Valence bonds for a Heisenberg magnet on a graph of five sites and five bonds

Site i has spin sᵢ and spin vector Sᵢ (ħ = 1). Enclose the lowest level E₀ of total spin 1/2, for
  (a) H = −S₁·S₂ + 2S₁·S₃ + 2S₂·S₃ − S₃·S₄ + 2S₄·S₅, with all spins 1/2
  (b) H = S₁·S₂ + S₁·S₃ + S₂·S₃ + S₃·S₄ + S₄·S₅, with all spins 1/2
  (c) H = 4S₁·S₂ + 5S₁·S₃ + 5S₂·S₃ + 4S₃·S₄ + 4S₄·S₅, with all spins 1/2
  (d) H = S₁·S₂ + 2S₁·S₃ + 2S₂·S₃ + S₃·S₄ − S₄·S₅, with all spins 1/2

Bounds, including those on percentages, are rounded outwards (lower ones down, upper ones up). Percentages come from the rounded numbers as printed.

(a) Let (i j) be the singlet ↑ᵢ↓ⱼ − ↓ᵢ↑ⱼ, and let the unpaired spin point up. A basis is a = (1 2)(3 4), b = (2 3)(4 5), c = (1 2)(4 5), d = (1 4)(2 3), e = (2 5)(3 4). The operator Tᵢⱼ = ½ − 2Sᵢ·Sⱼ is 1 minus the swap, and crossed bonds reduce by (1 3)(2 4) = (1 2)(3 4) + (1 4)(2 3) and (1 3)↑₂ = (1 2)↑₃ + (2 3)↑₁. It turns a, b, c, d, e into
  T₁₂: 2a, −c, 2c, −a, −a
  T₁₃: a + d, b + c, b + c, a + d, −a − b − c − d
  T₂₃: −d, 2b, −b, 2d, −b
  T₃₄: 2a, −e, −a, −a, 2e
  T₄₅: −c, 2b, 2c, −b, −b
Here H = 1 + K/2 with K = T₁₂ − 2T₁₃ − 2T₂₃ + T₃₄ − 2T₄₅, and
  Ka = 2a + 2c
  Kb = −10b − 3c − e
  Kc = −a − 4c
  Kd = −4a + 2b − 6d
  Ke = a + 6b + 2c + 2d + 2e

The characteristic polynomial is x⁵ + 16x⁴ + 56x³ − 96x² − 364x + 480 = (x² + 2x − 6)(x³ + 14x² + 34x − 80). At x = −9.58 − u, x³ + 14x² + 34x − 80 is −(u³ + 14.74u² + 41.0892u + 0.0683…), which has no zero for u ≥ 0, and at x = −9.57 it has the other sign, about 0.34. The factor x² + 2x − 6 first vanishes at −1 − √7 ≈ −3.65. So the lowest root lies between −9.58 and −9.57. Hence −3.79 ≤ E₀ ≤ −3.785. The best single pairing, (1 3)(4 5), has −3, so resonance supplies between 20% and 21% of E₀.

(b) Here H = 5/4 + K/2 with K = −T₁₂ − T₁₃ − T₂₃ − T₃₄ − T₄₅, and
  Ka = −5a + c
  Kb = −5b + e
  Kc = a − 5c
  Kd = a + b − 3d
  Ke = 2a + 3b + c + d − 2e

The characteristic polynomial is x⁵ + 20x⁴ + 152x³ + 540x² + 872x + 480 = (x + 4)(x + 6)(x³ + 10x² + 28x + 20). At x = −6 − u, x³ + 10x² + 28x + 20 is −(u³ + 8u² + 16u + 4). The factor x + 6 vanishes at −6 and x + 4 vanishes at −4. The lowest root is −6. Hence E₀ = −7/4 = −1.75. The best single pairing, (1 3)(4 5), has −3/2, so resonance supplies about 14% of E₀. An eigenvector is −a + c.

(c) Here H = 11/2 + K/2 with K = −4T₁₂ − 5T₁₃ − 5T₂₃ − 4T₃₄ − 4T₄₅, and
  Ka = −21a + 4c
  Kb = −23b − c + 4e
  Kc = 4a − 21c
  Kd = 3a + 4b − 15d
  Ke = 9a + 14b + 5c + 5d − 8e

The characteristic polynomial is x⁵ + 88x⁴ + 2950x³ + 46296x² + 329305x + 782000 = (x + 17)(x + 25)(x³ + 46x² + 593x + 1840). At x = −25.74 − u, x³ + 46x² + 593x + 1840 is −(u³ + 31.22u² + 212.5628u + 0.605…), and at x = −25.73 it is about 1.52. The factor x + 25 vanishes at −25 and x + 17 vanishes at −17. So the lowest root lies between −25.74 and −25.73. Hence −7.37 ≤ E₀ ≤ −7.365. The best single pairing, (1 3)(4 5), has −27/4, so resonance supplies between 8.3% and 8.5% of E₀.

(d) Here H = 5/4 + K/2 with K = −T₁₂ − 2T₁₃ − 2T₂₃ − T₃₄ + T₄₅, and
  Ka = −6a − c
  Kb = −4b − c + e
  Kc = a − 2c
  Kd = −b − 6d
  Ke = 3a + 3b + 2c + 2d − 2e

The characteristic polynomial is x⁵ + 20x⁴ + 150x³ + 516x² + 789x + 416 = (x² + 8x + 13)(x³ + 12x² + 41x + 32). At x = −6.3 − u, x³ + 12x² + 41x + 32 is −(u³ + 6.9u² + 8.87u + 0.067), and at x = −6.29 it is about 0.021. The factor x² + 8x + 13 first vanishes at −4 − √3 ≈ −5.73. So the lowest root lies between −6.3 and −6.29. Hence −1.9 ≤ E₀ ≤ −1.895. The best single pairing, (1 4)(2 3), has −3/2, so resonance supplies between 20% and 22% of E₀.